A lower bound from overlapping impurity models for a 12-site piece of the triangular lattice in the Hubbard model

The sites, with one orbital each, lie on a triangular grid:

   1       2
 3   4   5   6
   7   8   9  10
    11      12

The 21 nearest-neighbour bonds are 3–4–5–6, 7–8–9–10, 1–3, 1–4, 2–5, 2–6, 3–7, 4–7, 4–8, 5–8, 5–9, 6–9, 6–10, 7–11, 8–11, 9–12 and 10–12. The Hamiltonian is H = −t Σ hᵢⱼ + U Σ nᵢ↑nᵢ↓, where hᵢⱼ = Σσ (c†ᵢσ cⱼσ + h.c.) hops along a bond. Here t = 1 and U = 6, so energies are in units of t.

We bound E₀, the lowest energy of this finite lattice model with 12 electrons, by writing H as small impurity models plus free electrons.

Bounds are rounded outwards (lower ones down, upper ones up). Gaps and their percentages come from the printed numbers.

The one-electron levels are −3.956, −2.782, −1.287, −1.252, −0.192, 0.552, 0.593, 1, 1.517, 1.627, 2 and 2.179, so 12 free electrons close a shell below a gap of 0.041. The best determinant found, which breaks spin symmetry with |n↑ − n↓| up to 0.90, gives −5.101 and a Lanczos vector of spin 0 over 853,776 determinants gives E₀ ≤ −6.299. The difference, 1.198, serves as the correlation energy.

Let P be the spin-summed density matrix of free electrons at a temperature τ. For τ = 2, the best of seven tried for single sites, the chemical potential is 0.09 and the occupations, each rounded from its full value, are 1.77, 1.61, 1.33, 1.32, 1.07, 0.88, 0.87, 0.78, 0.66, 0.63, 0.55 and 0.52. In P, site i is tied to just one other orbital, its bath fᵢ ∝ Σ Pᵢⱼcⱼ over j ≠ i. Since 6n↑n↓ = 3(n − 1)² + 3(n − 1), we take from H, for each site, the two-orbital piece 3(nᵢ − 1)² − vΣσ(c†ᵢσfᵢσ + h.c.) + a(nᵢ − 1) + b(Σσ f†ᵢσfᵢσ − 1), with fᵢ normalized. What remains has no interaction, and the lowest energies of all the parts add up to a lower bound, although the fᵢ overlap. A piece's lowest energy is taken over all electron numbers. Below, fᵢ is row i of 100P, rounded and without its smallest entries, for the first of the equivalent sites; v, a and b are tuned; and the slack is the piece's mean in the symmetry-averaged trial state less its bound.

sites | fᵢ ∝ | v | a | b | energy ≥ | slack
1, 12 | 23c₃ + 22c₄ − 2c₈ | 0.48 | −0.51 | −0.2 | −0.2833 | 0.131
2, 11 | 22c₅ + 22c₆ − 2c₈ − 2c₉ | 0.58 | −0.46 | −0.29 | −0.4043 | 0.151
3, 10 | 23c₁ + 22c₄ + 22c₇ − 2c₈ | 0.68 | −0.37 | −0.37 | −0.5248 | 0.125
4, 9 | 22c₁ + 22c₃ + 21c₅ + 20c₇ + 20c₈ − 2c₁₁ | 0.89 | −0.28 | −0.44 | −0.8290 | 0.257
5, 8 | 22c₂ + 21c₄ + 21c₆ + 21c₈ + 20c₉ − 2c₇ − 2c₁₀ − 2c₁₁ − 2c₁₂ | 0.89 | −0.2 | −0.42 | −0.8300 | 0.253
6, 7 | 22c₂ + 22c₁₀ + 21c₅ + 20c₉ − 2c₈ | 0.71 | −0.41 | −0.4 | −0.5656 | 0.178

The 12 pieces add up to at least −6.874. H's one-body matrix less theirs has eigenvalues e = 0.3341, 0.4348, 0.4443, 0.5026, 0.6363, 0.6383, 0.6433, 0.6662, 0.8302, 1.0361, 1.2614 and 1.2723, and the remainder is Σ e(n − 1) over those orbitals. With 12 electrons Σ e(n − 1) is at least −2.720, so E₀ ≥ −2.72 − 6.874 = −9.594. The 12 pieces' slacks add up to 2.190, which is 66% of the 3.295 between this and the upper bound.

With P unrounded, τ sets how far the baths reach. A piece can also be a bond with its baths (orthogonalized to it and each other), any one-body terms and tuned shares of U. Each bound is found and verified in about 0.1 s for sites and 1.3 s for bonds, and gaps are shares of the correlation energy.

τ | neighbours' share of Σ Pᵢⱼ², i ≠ j | E₀ ≥ from 12 sites | gap | E₀ ≥ from 21 bonds | gap
0.1 | 81% | −11.483 | 433% | −8.890 | 216%
0.2 | 83% | −11.228 | 411% | −8.797 | 209%
0.3 | 85% | −10.901 | 384% | −8.710 | 201%
0.5 | 90% | −10.350 | 338% | −8.560 | 189%
0.7 | 93% | −9.840 | 296% | −8.419 | 177%
1 | 96% | −9.443 | 262% | −8.239 | 162%
2 | 99% | −9.334 | 253% | −8.043 | 146%

Without baths, the bounds and gaps are −17.536 (938%) for sites, −15.321 (753%) for bonds, −10.632 (362%) for triples and −8.645 (196%) for connected sets of four. At best, −8.043 ≤ E₀ ≤ −6.299. At other U, the best of those temperatures give:

U | best determinant | E₀ ≤ | τ | E₀ ≥ from sites | gap | τ | E₀ ≥ from bonds | gap
0.5 | −16.3504 | −16.3876 | 0.2 | −16.7417 | 952% | 0.1 | −16.5267 | 374%
1 | −14.917 | −15.048 | 0.5 | −15.744 | 531% | 0.1 | −15.382 | 255%
2 | −12.108 | −12.616 | 1 | −13.874 | 248% | 1 | −13.348 | 144%
4 | −7.286 | −8.735 | 2 | −11.188 | 169% | 2 | −10.261 | 105%
8 | −3.901 | −4.928 | 2 | −7.953 | 295% | 2 | −6.561 | 159%